Sum-rule bounds on the π polarizability of diformamide

Diformamide, C₂H₃NO₂, is the planar all-trans zigzag O–CH–NH–CH–O, numbered 1 to 5 in that order. Its chain bonds lie in the yz plane at ±30° to +y, with the even atoms towards +z, and all its angles are 120°. Its bonds, and their symmetric copies, are O1–C2 = 1.21, C2–N3 = 1.39, C–H = 1.09 and N–H = 1.01 Å. Ĥ is the Coulomb Hamiltonian of 6 π electrons (32 more are frozen) in 5 orbitals: π₁² π₂² π₃² of Hartree–Fock (RHF) in cc-pVDZ, and the 2 virtual π combinations closest to the STO-3G space. Its rounded integrals define a finite-basis problem, not the continuum one. Energies are in Eh, with totals counted from E(RHF) = −281.688 Eh. The Fock levels are π₁ −0.627 (37% on N3), π₂ −0.545 (32% each on O1 and O5), π₃ −0.429 (47% on N3), π₄ 0.202 (32% each on C2 and C4) and π₅ 0.291 (30% each on C2 and C4). Percentages are uncertified weights of orbitals on atoms and, below, of vectors in excitations i → a of the RHF determinant (only the largest are listed).

ψ is the lowest of 28 ¹A₁ states (in C₂v). An excited state n, at ω above it, has strength s = |⟨n|Y|ψ⟩|², where Y sums the electrons' coordinates. Bound α_yy = 2Σs/ω, and likewise α_zz, in atomic units, from the sums m_k = Σsωᵏ, which are expectation values in ψ, and a sharp floor under ω. Bounds are rounded outwards. Widths are taken from the printed bounds; other table entries, intermediate steps and diagnostics use unrounded values.

Y takes ψ into 22 excited ¹B₂ states, as 82% π₃ → π₄ and 9.9% π₂ → π₅. The lowest (86% π₃ → π₄) has ω ≥ Δ = 0.378. Both ψ and Δ come from an untimed diagonalization, and are then verified. The sums are m₀ = 4.47615, m₁ = 1.77647, m₂ = 0.729674 and m₃ = 0.320665. Putting every ω at Δ gives Unsöld's α_yy ≤ 2m₀/Δ = 8.9523/0.378 ≈ 23.7. The mean is a₁ = m₁/m₀ = 0.39687, so by convexity α_yy ≥ 8.9523/0.39687 ≈ 22.55. With the variance b₁² = m₂/m₀ − a₁² ≈ 0.00550, the worst case is a 2×2 matrix with elements a₁, b₁ and a* that has one level at Δ. That needs a* = 0.378 + 0.00550/(0.39687 − 0.378) ≈ 0.67, so α_yy ≤ 8.9523/(0.39687 − 0.00550/0.6696) ≈ 23.04. From m₃ the true element is a₂ ≈ 0.8645, and 8.9523/(0.39687 − 0.00550/0.8645) ≈ 22.924 is a lower bound again. In general the sums through m_2k fix k Lanczos steps, and α_yy = 2m₀/(a₁ − b₁²/(a₂ − b₂²/…)). As the derivatives of 1/ω alternate in sign, this is too low when cut off after a_k (Gauss), and too high when closed by the a* that puts a pole at Δ (Radau):
k | a_k | b_k | a* | α_yy ≥ | ≤ | width/middle
1 | 0.3969 | 0.07419 | 0.6696 | 22.55 | 23.04 | 2.1%
2 | 0.8645 | 0.2991 | 0.8370 | 22.924 | 22.978 | 0.24%
3 | 0.9521 | 0.2815 | 1.067 | 22.9704 | 22.9748 | 0.019%

The 3 steps take 0.2 ms. At k = 2, Gauss puts the rounded strengths 4.371 at 0.385 and 0.105 at 0.876, and Radau 4.098 at 0.378, 0.355 at 0.566 and 0.023 at 1.154. The uncertified spectrum's main lines are 4.10 at 0.378 (86% π₃ → π₄), 0.225 at 0.553 (70% π₁ → π₄) and 0.111 at 0.563 (62% π₂ → π₅). Radau's pole at Δ gives 94% of its bound, and the real level 94% of α_yy. The upper side has 6.2% of the unrounded slack. The oscillator strengths sum to 2m₁ = 3.55, against 6 active electrons.

Z takes ψ into 27 excited ¹A₁ states, as 56% π₁ → π₅ and 37% π₂ → π₄. The lowest (61% π₃ → π₅) has ω ≥ Δ = 0.447. Here m₀ = 1.029, so α_zz ≤ 2.057/0.447 ≈ 4.61, and then:
k | a_k | b_k | a* | α_zz ≥ | ≤ | width/middle
1 | 0.5890 | 0.1034 | 0.5223 | 3.49 | 3.62 | 3.7%
2 | 0.9030 | 0.2730 | 0.6427 | 3.564 | 3.575 | 0.31%
3 | 1.047 | 0.3784 | 0.8012 | 3.5703 | 3.5718 | 0.042%

By each table's last row, the difference α_yy − α_zz lies in [19.3986, 19.4045], and its sign is settled at k = 1. At a frequency ν < 0.378, 2/ω becomes 1/(ω − ν) + 1/(ω + ν). At k = 3, the ν² coefficient of α_yy lies in [155.23, 155.57], and α_yy(ν) in:
ν | k = 1 | k = 2 | k = 3
0.11 | [24.43, 25.12] | [24.940, 25.034] | [25.0189, 25.0286]
0.23 | [33.9, 36.3] | [35.49, 35.98] | [35.878, 35.954]
0.34 | [84.7, 117.6] | [102, 116] | [111.8, 115.3]

Changing O1–C2 from 1.21 Å, with new orbitals:
O1–C2 | Δ | m₀ | a₁ | b₁ | α_yy at k = 1 | at k = 3
1.10 Å | 0.433 | 3.831 | 0.4711 | 0.0924 | [16.26, 16.73] | [16.6882, 16.6902]
1.30 Å | 0.334 | 5.074 | 0.3448 | 0.0662 | [29.42, 29.95] | [29.8705, 29.8776]
1.50 Å | 0.238 | 6.803 | 0.2468 | 0.0649 | [55.1, 56.5] | [56.276, 56.305]

So α_yy rises at each step from 1.10 Å to 1.50 Å.